Replacing the long-range repulsion in a C₁₂H₈ hydrocarbon with two squares and one hexagon by a short-range lower bound

The molecule is C₁₂H₈, with the SMILES C=C1C=C2C=CC3=CC(=C)C3=C12. Its 12 carbons, numbered in that order, have one π orbital each, and the 14 bonds are 1–2–…–10, 11–12, 2–12, 4–12, 7–11 and 9–11. The Hamiltonian is H = −Σ tᵢⱼhᵢⱼ + U Σ nᵢ↑nᵢ↓ + Σ Vᵢⱼ(nᵢ − 1)(nⱼ − 1), where hᵢⱼ = Σσ (c†ᵢσ cⱼσ + h.c.) hops along a bond. The hopping tᵢⱼ is 2.6 eV on 1–2, 3–4, 5–6, 7–8, 9–10 and 11–12, and 2.2 eV on the other bonds, with U = 11.13 eV. The geometry is idealized as flat, with bonds of 1.4 Å, regular rings and radial bonds from the rings. The last sum has each pair of atoms once. At r Å apart, Vᵢⱼ is the Mataga–Nishimoto form U/(1 + Ur/14.4) rounded to 0.01 eV, which at the shortest distances gives 5.35 eV at 1.40 Å, 4.40 eV at 1.98 Å and 3.87 eV at 2.425 Å.

E₀ is the lowest energy of this finite Pariser–Parr–Pople model with 12 π electrons. How much of the repulsion can a short-range model keep, while staying below it as an operator?

Bounds are rounded outwards (lower ones down, upper ones up), and the uniform repulsion W is rounded down. Errors come from the printed numbers.

Up to one-body terms the repulsion is ½Σᵢⱼ Vᵢⱼnᵢnⱼ, with Vᵢᵢ = U. Its rows for inequivalent atoms are:
atom 1: 11.13, 5.35, 3.71, 3.08, 2.38, 2.16, 2.32, 2.11, 2.53, 2.46, 2.93, 3.71
atom 2: 5.35, 11.13, 5.35, 4.40, 3.10, 2.68, 2.81, 2.41, 2.81, 2.53, 3.60, 5.35
atom 3: 3.71, 5.35, 11.13, 5.35, 3.60, 2.81, 2.68, 2.21, 2.41, 2.11, 3.10, 4.40
atom 4: 3.08, 4.40, 5.35, 11.13, 5.35, 3.87, 3.52, 2.68, 2.81, 2.32, 3.87, 5.35
atom 5: 2.38, 3.10, 3.60, 5.35, 11.13, 5.35, 3.87, 2.81, 2.68, 2.16, 3.52, 3.87
atom 11: 2.93, 3.60, 3.10, 3.87, 3.52, 3.87, 5.35, 4.40, 5.35, 3.71, 11.13, 5.35

Put xᵢ = nᵢ − 1, so that Σxᵢ = 0; all eigenvalues below are on such neutral vectors. If V − W is positive semidefinite on them, dropping ½x·(V − W)x can only lower the energy. This is Onsager's argument, and it leaves the repulsion W and a one-body potential. The simpler model's ground state, tried in the full H, also gives an upper bound. A uniform on-site W can be as large as V's least eigenvalue, 4.390 eV, whose charge pattern is (0.09, −0.29, 0.20, −0.34, 0.22, −0.22, 0.34, −0.20, 0.29, −0.09, −0.45, 0.45). With W = 4.39 eV, the dropped term's mean in H's numerical ground state is spread over V's eigenvectors as follows.

eigenvalue v | ⟨x²⟩ along it | ½(v − 4.39)⟨x²⟩
4.390 | 0.5639 | 0.000
4.737 | 0.4528 | 0.079
4.926 | 0.5099 | 0.137
5.363 | 0.4251 | 0.207
5.614 | 0.4527 | 0.277
6.084 | 0.4359 | 0.369
7.179 | 0.2216 | 0.309
8.255 | 0.1716 | 0.332
8.343 | 0.1715 | 0.339
12.283 | 0.0930 | 0.367
15.723 | 0.0771 | 0.437

A small semidefinite program then chooses, for each of three ranges, a W that is positive semidefinite on neutral vectors and makes that mean nearly least, and V − W ⪰ 0 is checked exactly after rounding. The table has one entry of each symmetry class where some W isn't 0.

atom or pair | V | W on-site | W up to one bond | W up to two bonds
1 | 11.13 | 7.10 | 7.10 | 7.98
2 | 11.13 | 3.03 | 5.87 | 7.21
3 | 11.13 | 6.26 | 5.99 | 8.02
4 | 11.13 | 3.34 | 5.69 | 6.74
5 | 11.13 | 5.06 | 6.52 | 7.07
11 | 11.13 | 4.62 | 6.11 | 7.33
1–2 | 5.35 | 0 | 1.02 | 2.02
2–3 | 5.35 | 0 | 0.55 | 2.01
2–12 | 5.35 | 0 | 0.67 | 1.81
3–4 | 5.35 | 0 | 0.57 | 1.80
4–5 | 5.35 | 0 | 0.88 | 1.37
4–12 | 5.35 | 0 | 0.62 | 1.50
5–6 | 5.35 | 0 | 1.08 | 1.54
11–12 | 5.35 | 0 | 0.94 | 1.59
1–3 | 3.71 | 0 | 0 | 0.83
1–12 | 3.71 | 0 | 0 | 0.65
2–4 | 4.40 | 0 | 0 | 0.66
2–11 | 3.60 | 0 | 0 | 0.23
3–5 | 3.60 | 0 | 0 | 0.53
3–12 | 4.40 | 0 | 0 | 1.15
4–6 | 3.87 | 0 | 0 | 0.17
4–11 | 3.87 | 0 | 0 | 0.17
5–12 | 3.87 | 0 | 0 | 0.29

Each interacting model's energy is certified by Barta's inequality in Lieb's cone of spin-reflection-positive states, in about 14 s. The best determinant found, which breaks spin symmetry with |n↑ − n↓| up to 0.67, gives −20.732 eV, which is 2.690 eV above the last row's upper bound. Errors are measured from that bound, as shares of this correlation energy.

W | largest eigenvalue of V − W | dropped term's mean in H's state | Σ⟨nᵢ↑nᵢ↓⟩ in the simpler model | E₀ ≥ | E₀ ≤ | lower bound's error
none (Hartree) | 15.72 | 10.699 | 3.00 | −37.908 | −19.295 | 539%
uniform on-site | 11.33 | 2.853 | 2.12 | −26.679 | −22.923 | 121%
on-site | 11.09 | 2.147 | 2.01 | −25.858 | −23.065 | 91%
up to one bond | 8.30 | 0.989 | 1.91 | −24.493 | −23.326 | 40%
up to two bonds | 3.58 | 0.423 | 1.84 | −23.860 | −23.407 | 16%
all of V | 0.00 | 0.000 | 1.79 | −23.423 | −23.422 | –

Cutting V off in the fluctuations x, while keeping the one-body potential, isn't safe. Taking U alone or U and the bonds' Vᵢⱼ as W leaves least eigenvalues of −6.74 and −8.12 eV in V − W, and gives energies of about −16.283 and −24.774 eV, the first of which is above E₀.